Lower bounds from spin-reflection positivity for a seven-site cluster with nine bonds in the attractive Hubbard model

The seven sites have one orbital each, and the nine bonds are 1–2–3–4–5, 1–3, 1–4, 1–6, 1–7 and 2–5. The Hamiltonian is H = −t Σ hᵢⱼ + U Σ nᵢ↑nᵢ↓, where hᵢⱼ = Σσ (c†ᵢσ cⱼσ + h.c.) hops along a bond. Here t = −1 and U = −2, so energies are in units of |t|.

E(N) is the lowest energy of this finite lattice model with N electrons. We certify E(4) and its even neighbours.

Bounds are rounded outwards (lower ones down, upper ones up), unless marked ≈. Differences and percentages come from the printed numbers, and errors marked < are rounded up.

Every multiplet of 4 electrons has a state with two of each spin. Its amplitudes form a 21×21 matrix W, indexed by the up and down occupations a and b. H acts as L(W) = TW + WT + D∘W, where T is the one-body operator for two spinless fermions, ∘ multiplies entries and D(a, b) = −2a·b. So D is minus a Gram matrix.

Replacing a Hermitian W by |W| can't raise that term and changes no other, so some lowest state has W₀ ⪰ 0 (Lieb). If W ≻ 0 and L(W) ⪰ eW, then E(4) tr(W₀W) = tr(W₀L(W)) ≥ e tr(W₀W). This matrix form of Barta's bound needs only 21×21 factorizations for 441 amplitudes. The one-electron levels are −2.335, −1.590, 0 (three times), 0.886 and 3.039. W = 1 has L(W) = 2T − 4, so the lowest two give e ≈ 2×(−3.925) − 4 = −11.850. The best determinant found gives −9.34391 and a converged Lanczos vector −9.57203. Errors below are measured from the latter, as shares of the correlation energy between the two, 0.22812.

The matrix exp(−βT) is a number-projected BCS state, and multiplying its entries by exp(−gD), a Gutzwiller factor, keeps it positive. With tr W² = 1 and δ = 10⁻⁷ added to the diagonal, the largest e and the Rayleigh quotient bracket E(4) (a dash is below −100):

β | g = 0 | g = 0.05 | g = 0.1 | g = 0.2 | g = 0.3
0.3 | [−10.38, −7.4] | [−10.47, −7.2] | [−10.55, −7.0] | [−10.8, −6.6] | [−10.9, −6.2]
0.5 | [−10.16, −8.4] | [−10.05, −8.3] | [−10.13, −8.1] | [−10.30, −7.7] | [−10.47, −7.3]
0.7 | [−30, −8.98] | [−10.8, −8.92] | [−9.90, −8.82] | [−10.05, −8.5] | [−10.23, −8.0]
1.5 | [–, −9.32] | [−26, −9.43] | [−12.8, −9.492] | [−9.79, −9.46] | [−9.89, −9.23]
3 | [–, −9.22] | [−37, −9.36] | [−21, −9.46] | [−14.8, −9.510] | [−13.5, −9.37]
10 | [–, −9.21] | [–, −9.35] | [–, −9.45] | [–, −9.507] | [–, −9.37]

The best lower bound here, at β = 1.5 and g = 0.2, errs by 96%, and the best upper bound, at β = 3 and g = 0.2, by 27%. The latter state's own lower bound is worse than that of W = 1. Lanczos vectors grown from W = 1 needn't be positive, so δ is tuned for their lower bounds.

steps | least eigenvalue of W | δ | E(4) ≥ | error | E(4) ≤ | error
4 | −0.04 | 0.1 | −9.94 | 161% | −9.089 | 212%
8 | −8×10⁻⁴ | 0.03 | −9.68 | 47% | −9.5688 | 1.4%
12 | 4×10⁻⁴ | 0.003 | −9.586 | 6.1% | −9.57198 | 0.022%
16 | 3×10⁻⁴ | 10⁻⁴ | −9.57243 | 0.18% | −9.57203 | <0.005%

After 39 Lanczos steps, W's eigenvalues begin 0.973, 0.141, 0.127, 0.077 and 0.071. With δ = 10⁻⁷ it proves −9.57204 ≤ E(4) ≤ −9.57203, in 0.01 s. Other sectors go the same way.

N | size of W | free electrons | E(N) ≥ | E(N) ≤ | E(N) − E(N − 2)
2 | 7 | −4.670 | −5.2576 | −5.2575 | –
4 | 21 | −7.850 | −9.5721 | −9.5720 | [−4.3146, −4.3144]
6 | 35 | −7.850 | −11.6924 | −11.6923 | [−2.1204, −2.1202]
8 | 35 | −7.850 | −13.6436 | −13.6435 | [−1.9513, −1.9511]

So at N = 4 the next pair costs 2.1940 to 2.1944 more than the last, against 3.180 for free electrons.